A ring of 14 squares around 1/3 of a flux quantum

· A B C D ·
· E ○ ○ F G
H I ○ J K ·
· L M N · ·

A flux f = 1/3 threads the hole ○, and the lettered unit squares are field-free, with Neumann walls. Bound the lowest eigenvalue λ₁ of the continuum magnetic Laplacian.

Bounds, including those on the difference between two levels, are rounded outwards (lower ones down, upper ones up). Gaps and that difference come from the printed bounds.

For an upper bound, let ψ have constant modulus, and let its phase change only across the strips from the hole to the outside: B, C, E and M of length 1; FG, HI, JK and JN of length 2. They cross at right angles in J, and add like resistors, to Σ1/length = 6, so λ₁ ≤ (2π/3)²/(14×6) ≤ 0.0523.

From below, split ψ into its means on the squares and a remainder, which costs at least π². That gives 1/λ₁ ≤ 1/a + 1/π², where a is the lowest level of the squares' graph Laplacian, with the phase 2π/3 on LM. Less 0.0258, that matrix has these Gaussian pivots:

square | neighbours | diagonal | pivot
A | B E | 1.9742 | 1.974
B | A C | 1.9742 | 1.468
C | B D | 1.9742 | 1.293
D | C F | 1.9742 | 1.201
E | A I | 1.9742 | 1.141
F | D G K | 2.9742 | 2.098
G | F | 0.9742 | 0.498
H | I | 0.9742 | 0.974
I | E H L | 2.9742 | 1.036
J | K N | 1.9742 | 1.974
K | F J | 1.9742 | 0.503
L | I M | 1.9742 | 0.948
M | L N | 1.9742 | 0.919
N | J M | 1.9742 | 0.0013

All 14 are positive, so a > 0.0258 and λ₁ ≥ 0.0257. On Crouzeix–Raviart triangles of diameter h:

h | edges | Liu's bound | linear Ritz | gap/Ritz | time
1 | 98 | 0.0296 | 0.0388 | 24% | 20 ms
1/2 | 364 | 0.0318 | 0.0355 | 10% | 30 ms
1/4 | 1400 | 0.0327 | 0.0343 | 4.7% | 60 ms
1/8 | 5488 | 0.03319 | 0.03378 | 1.7% | 0.2 s

Given Liu's bound on a higher level, Lehmann–Goerisch with quartic elements encloses two.

f | graph bound | given | λ₁ | λ₂ | strips' bound
1/12 | 0.00162 | λ₃ ≥ 0.363 | 0.002108 to 0.002109 | 0.2317 to 0.2318 | π²/3024 ≤ 0.00327
1/6 | 0.00650 | λ₃ ≥ 0.404 | 0.008421 to 0.008422 | 0.1991 to 0.1992 | π²/756 ≤ 0.0131
1/4 | 0.0145 | λ₃ ≥ 0.452 | 0.01890 to 0.01891 | 0.1645 to 0.1646 | π²/336 ≤ 0.0294
1/3 | 0.0257 | λ₃ ≥ 0.505 | 0.03347 to 0.03349 | 0.1317 to 0.1318 | π²/189 ≤ 0.0523
5/12 | 0.0400 | λ₃ ≥ 0.558 | 0.05195 to 0.05196 | 0.1020 to 0.1021 | 25π²/3024 ≤ 0.0816
1/2 | 0.0571 | λ₃ ≥ 0.601 | 0.07016 to 0.07017 | 0.08005 to 0.08007 | π²/84 ≤ 0.118

At f = 1/2 they avoid crossing by 0.00988 to 0.00991, and the lower quartic state has these probabilities, in percent and uncertified:

   ·  0.1  0.6  3.4  7.1    ·
   ·  1.5    ○    ○ 10.2 11.3
 5.0  4.8    ○ 12.9 12.5    ·
   ·  7.8 10.3 12.5    ·    ·